Conserved strings in an Ising model with transverse fields on some sites on a triangle with three tails

Each site has a spin ½ with Pauli matrices X, Y, Z, and a string is a product of these. Find the lowest eigenvalue E₀, and the next, of
  (a) H = −2Z₁Z₂ − 2Z₁Z₃ − 4Z₁Z₄ − 2Z₂Z₃ − 4Z₂Z₅ − 4Z₃Z₆ − X₃ − X₅
  (b) H = −Z₁Z₂ − Z₁Z₃ − Z₁Z₄ − Z₂Z₃ − Z₂Z₅ − Z₃Z₆ − 2X₃ − 3X₄
  (c) H = −2Z₁Z₂ − 2Z₁Z₃ − Z₁Z₄ − 2Z₂Z₃ − Z₂Z₅ − Z₃Z₆ − 2X₂ − 3X₆

Lower bounds are rounded down. Percentages come from the rounded numbers as printed.

(a) A sum Σ aP of mutually anticommuting strings squares to Σ a², so it is at least −√(Σ a²). Splitting the terms into such groups,
  −X₃ − 4Z₃Z₆ ≥ −√(1 + 16) = −√17
  −X₅ − 4Z₂Z₅ ≥ −√(1 + 16) = −√17
  −2Z₁Z₂ − 2Z₁Z₃ − 2Z₂Z₃ − 4Z₁Z₄ ≥ −10 (term by term)
and E₀ ≥ −10 − 2√17 ≥ −18.2463.

The independent strings q₁ = Z₁Z₂, q₂ = Z₁Z₄ and q₃ = Z₁Z₆ commute with each other and with every term, so each can be set to ±1. Since Z₂Z₃ = q₁·Z₁Z₃, Z₃Z₆ = q₃·Z₁Z₃, Z₁Z₂ = q₁, Z₁Z₄ = q₂,
  H = −2q₁ − 4q₂ + (−2 − 2q₁ − 4q₃)Z₁Z₃ − X₃ − 4Z₂Z₅ − X₅.
Here Z₁Z₃ and X₃ anticommute, and Z₂Z₅ and X₅ anticommute, while the two groups commute. In a sector both groups and their product are traceless, so each gives a square root with either sign.

Each row is a sector. Its lowest level is the constant, if any, minus the length of each vector of coefficients.
q₁ q₂ q₃ | constant | coefficients of Z₁Z₃, X₃ | coefficients of Z₂Z₅, X₅ | lowest level
+ + + | −6 | (−8, −1) | (−4, −1) | −6 − √17 − √65 ≈ −18.185
+ + − | −6 | (0, −1) | (−4, −1) | −7 − √17 ≈ −11.123
+ − + | 2 | (−8, −1) | (−4, −1) | 2 − √17 − √65 ≈ −10.185
+ − − | 2 | (0, −1) | (−4, −1) | 1 − √17 ≈ −3.123
− + + | −2 | (−4, −1) | (−4, −1) | −2 − 2√17 ≈ −10.246
− + − | −2 | (4, −1) | (−4, −1) | −2 − 2√17 ≈ −10.246
− − + | 6 | (−4, −1) | (−4, −1) | 6 − 2√17 ≈ −2.246
− − − | 6 | (4, −1) | (−4, −1) | 6 − 2√17 ≈ −2.246

Each choice of the q's and of the roots' signs holds two states. So E₀ = −6 − √17 − √65 ≈ −18.1854, with two states. The next level is −7 − √17, and the gap is −1 + √65 ≈ 7.0623. The first bound was 0.33% too low.

(b) Grouping the terms,
  −2X₃ − Z₁Z₃ ≥ −√(4 + 1) = −√5
  −3X₄ − Z₁Z₄ ≥ −√(9 + 1) = −√10
  −Z₁Z₂ − Z₂Z₃ − Z₂Z₅ − Z₃Z₆ ≥ −4 (term by term)
and E₀ ≥ −4 − √5 − √10 ≥ −9.3984.

The independent strings q₁ = Z₁Z₂, q₂ = Z₂Z₅ and q₃ = Z₁Z₆ commute with each other and with every term, so each can be set to ±1. Since Z₂Z₃ = q₁·Z₁Z₃, Z₃Z₆ = q₃·Z₁Z₃, Z₁Z₂ = q₁, Z₂Z₅ = q₂,
  H = −q₁ − q₂ + (−1 − q₁ − q₃)Z₁Z₃ − 2X₃ − Z₁Z₄ − 3X₄.
Here Z₁Z₃ and X₃ anticommute, and Z₁Z₄ and X₄ anticommute, while the two groups commute. In a sector both groups and their product are traceless, so each gives a square root with either sign.

q₁ q₂ q₃ | constant | coefficients of Z₁Z₃, X₃ | coefficients of Z₁Z₄, X₄ | lowest level
+ + + | −2 | (−3, −2) | (−1, −3) | −2 − √10 − √13 ≈ −8.768
+ + − | −2 | (−1, −2) | (−1, −3) | −2 − √5 − √10 ≈ −7.398
+ − + | 0 | (−3, −2) | (−1, −3) | −√10 − √13 ≈ −6.768
+ − − | 0 | (−1, −2) | (−1, −3) | −√5 − √10 ≈ −5.398
− + + | 0 | (−1, −2) | (−1, −3) | −√5 − √10 ≈ −5.398
− + − | 0 | (1, −2) | (−1, −3) | −√5 − √10 ≈ −5.398
− − + | 2 | (−1, −2) | (−1, −3) | 2 − √5 − √10 ≈ −3.398
− − − | 2 | (1, −2) | (−1, −3) | 2 − √5 − √10 ≈ −3.398

Each choice of the q's and of the roots' signs holds two states. So E₀ = −2 − √10 − √13 ≈ −8.7678, with two states. The next level is −2 − √5 − √10, and the gap is −√5 + √13 ≈ 1.3695. The first bound was 7.2% too low.

(c) Grouping the terms,
  −2X₂ − 2Z₁Z₂ ≥ −√(4 + 4) = −2√2
  −3X₆ − Z₃Z₆ ≥ −√(9 + 1) = −√10
  −2Z₁Z₃ − 2Z₂Z₃ − Z₁Z₄ − Z₂Z₅ ≥ −6 (term by term)
and E₀ ≥ −6 − 2√2 − √10 ≥ −11.9908.

The independent strings q₁ = Z₁Z₃, q₂ = Z₁Z₄ and q₃ = Z₁Z₅ commute with each other and with every term, so each can be set to ±1. Since Z₂Z₃ = q₁·Z₁Z₂, Z₂Z₅ = q₃·Z₁Z₂, Z₁Z₃ = q₁, Z₁Z₄ = q₂,
  H = −2q₁ − q₂ + (−2 − 2q₁ − q₃)Z₁Z₂ − 2X₂ − Z₃Z₆ − 3X₆.
Here Z₁Z₂ and X₂ anticommute, and Z₃Z₆ and X₆ anticommute, while the two groups commute. In a sector both groups and their product are traceless, so each gives a square root with either sign.

q₁ q₂ q₃ | constant | coefficients of Z₁Z₂, X₂ | coefficients of Z₃Z₆, X₆ | lowest level
+ + + | −3 | (−5, −2) | (−1, −3) | −3 − √10 − √29 ≈ −11.547
+ + − | −3 | (−3, −2) | (−1, −3) | −3 − √10 − √13 ≈ −9.768
+ − + | −1 | (−5, −2) | (−1, −3) | −1 − √10 − √29 ≈ −9.547
+ − − | −1 | (−3, −2) | (−1, −3) | −1 − √10 − √13 ≈ −7.768
− + + | 1 | (−1, −2) | (−1, −3) | 1 − √5 − √10 ≈ −4.398
− + − | 1 | (1, −2) | (−1, −3) | 1 − √5 − √10 ≈ −4.398
− − + | 3 | (−1, −2) | (−1, −3) | 3 − √5 − √10 ≈ −2.398
− − − | 3 | (1, −2) | (−1, −3) | 3 − √5 − √10 ≈ −2.398

Each choice of the q's and of the roots' signs holds two states. So E₀ = −3 − √10 − √29 ≈ −11.5474, with two states. The next level is −3 − √10 − √13, and the gap is −√13 + √29 ≈ 1.7796. The first bound was 3.8% too low.